Is there a bond in the 4fπu state of an electron and the charges 0.5 and 0.5?

An electron in ℝ³ has H = −½Δ − 0.5/r_A − 0.5/r_B in atomic units, with A and B fixed R apart. In ξ = (r_A+r_B)/R and η = (r_B−r_A)/R, the level that becomes 4f in the united atom, 4fπu, has axial angular momentum m = 1, no node in ξ and 2 nodes in η. With its energy E(R), does W = E + 0.25/R have a well, or dip under its limit at infinite R?

Bounds are rounded outwards (lower ones down, upper ones up), with the well's depth rounded down and distances after "good to" up. The percentage comes from the printed numbers.

At large R, 4fπu becomes the symmetric pair of n = 3 parabolic states with n₁ = 0, n₂ = 1, at −1/72. There W ≈ −1/72 − 1/(4R) − 9/(2R²) + 18/R³ (uncertified), which attracts at long range through the charges 0.5 and −0.5 of the fragments.

With E = −2p²/R², 2r_Ar_B(H−E) is the sum of X = −∂(ξ²−1)∂ + 1/(ξ²−1) + p²(ξ²−1) − Rξ on ξ > 1 and Y = −∂(1−η²)∂ + 1/(1−η²) + p²(1−η²) on |η| < 1. X's lowest eigenvalue α and Y's third β grow with p and cancel at the level, so 4fπu lies above a trial energy exactly when α + β > 0 there. On Laguerre and Legendre series, X and Y are diagonal plus a sum of squares. Dropping the squares beyond a cut gives exact floors under α and β, and zeroing the coefficients beyond it gives ceilings.
An uncertified scan of the curve suggests three distances, and their energies the trial value W = −0.025, where p² = 0.125R + 0.0125R²:
R = 20, p² ≈ 7.5000: α ≥ −15.3 and β ≥ 16.1, so α + β ≥ 0.8.
R = 30, p² ≈ 15.000: α ≤ −21.0 and β ≤ 20.8, so α + β ≤ −0.2.
R = 40, p² ≈ 25.000: α ≥ −26.7 and β ≥ 27.7, so α + β ≥ 1.
So W is under −0.025 at 30 but above it at 20 and 40, and has a minimum between. Shorter cuts at N Laguerre and L Legendre terms of the right parity show how many that takes:
N | L | W(20) ≥ | W(30) ≤ | W(40) ≥ | well? | time
2 | 3 | −0.0232 | −0.0253 | −0.0254 | undecided | 4 ms
2 | 4 | −0.0232 | −0.0253 | −0.0241 | yes | 4 ms
3 | 4 | −0.0229 | −0.0253 | −0.0241 | yes | 4 ms

Closer triples narrow it. W(30) is at least 2.7×10⁻⁵ under W(28) and 0.00011 under W(32). W(29.4) is at least 1.8×10⁻⁷ under W(29.2) and 1.3×10⁻⁶ under W(29.6). W(29.32) is at least 1.0×10⁻⁸ under W(29.3) and 5.1×10⁻⁹ under W(29.34). So a minimum lies within 0.02 of 29.32, where W ≤ −0.0253.

Here are more enclosures along 4fπu. The kinetic energy T, and W's slope, which the virial theorem gives as −(W+T)/R from unrounded values, are uncertified.
R | E | W + 1/72 | T | slope
18 | [−0.0352, −0.0351] | [−0.0075, −0.0073] | 0.0374 | −0.00089
23 | [−0.0353, −0.0352] | [−0.0106, −0.0104] | 0.0329 | −0.00037
30 | [−0.0338, −0.0337] | [−0.0116, −0.0114] | 0.0246 | 3×10⁻⁵
37 | [−0.0314, −0.0313] | [−0.0108, −0.0106] | 0.0180 | 0.00018
47 | [−0.0279, −0.0278] | [−0.0087, −0.0085] | 0.0128 | 0.00021
73 | [−0.0220, −0.0219] | [−0.0047, −0.0045] | 0.0113 | 9.8×10⁻⁵
100 | [−0.0194, −0.0193] | [−0.0031, −0.0029] | 0.0132 | 3.7×10⁻⁵

To cover the gaps between these points, note that the product RE falls as R grows, with slope −T. So a floor under E at R keeps W ≥ −0.035 inwards as far as (RE + 0.25)/(−0.035):
E(100) ≥ −0.0194 gives RW ≥ −1.69, good to 49.
E(49) ≥ −0.0273 gives RW ≥ −1.0877, good to 32.
E(32) ≥ −0.0331 gives RW ≥ −0.8092, good to 23.2.
E(23.2) ≥ −0.0353 gives RW ≥ −0.56896, good to 16.3.
E(16.3) ≥ −0.035 gives RW ≥ −0.3205, good to 9.2.
E(9.2) ≥ −0.0329 gives RW ≥ −0.05268, good to 1.6.
E(1.6) ≥ −0.0313 gives RW ≥ 0.19992, good to 0.
That is 7 steps. W ≥ −0.0275 takes 14 steps (60 ms). W ≥ −0.0257 takes 36 steps (0.1 s).

So the least W for R ≤ 100 is in [−0.0257, −0.0253], a gap of 3.5% of the depth 0.0114 that comes next. 4fπu is bound by at least 0.0114 hartree (0.31 eV) against −1/72. Multiplying both charges by t, at R/t, multiplies E by t² and the repulsion by t³, so it stays bound for t < 1 + 0.0114×29.32/0.25, which is at least 2.3.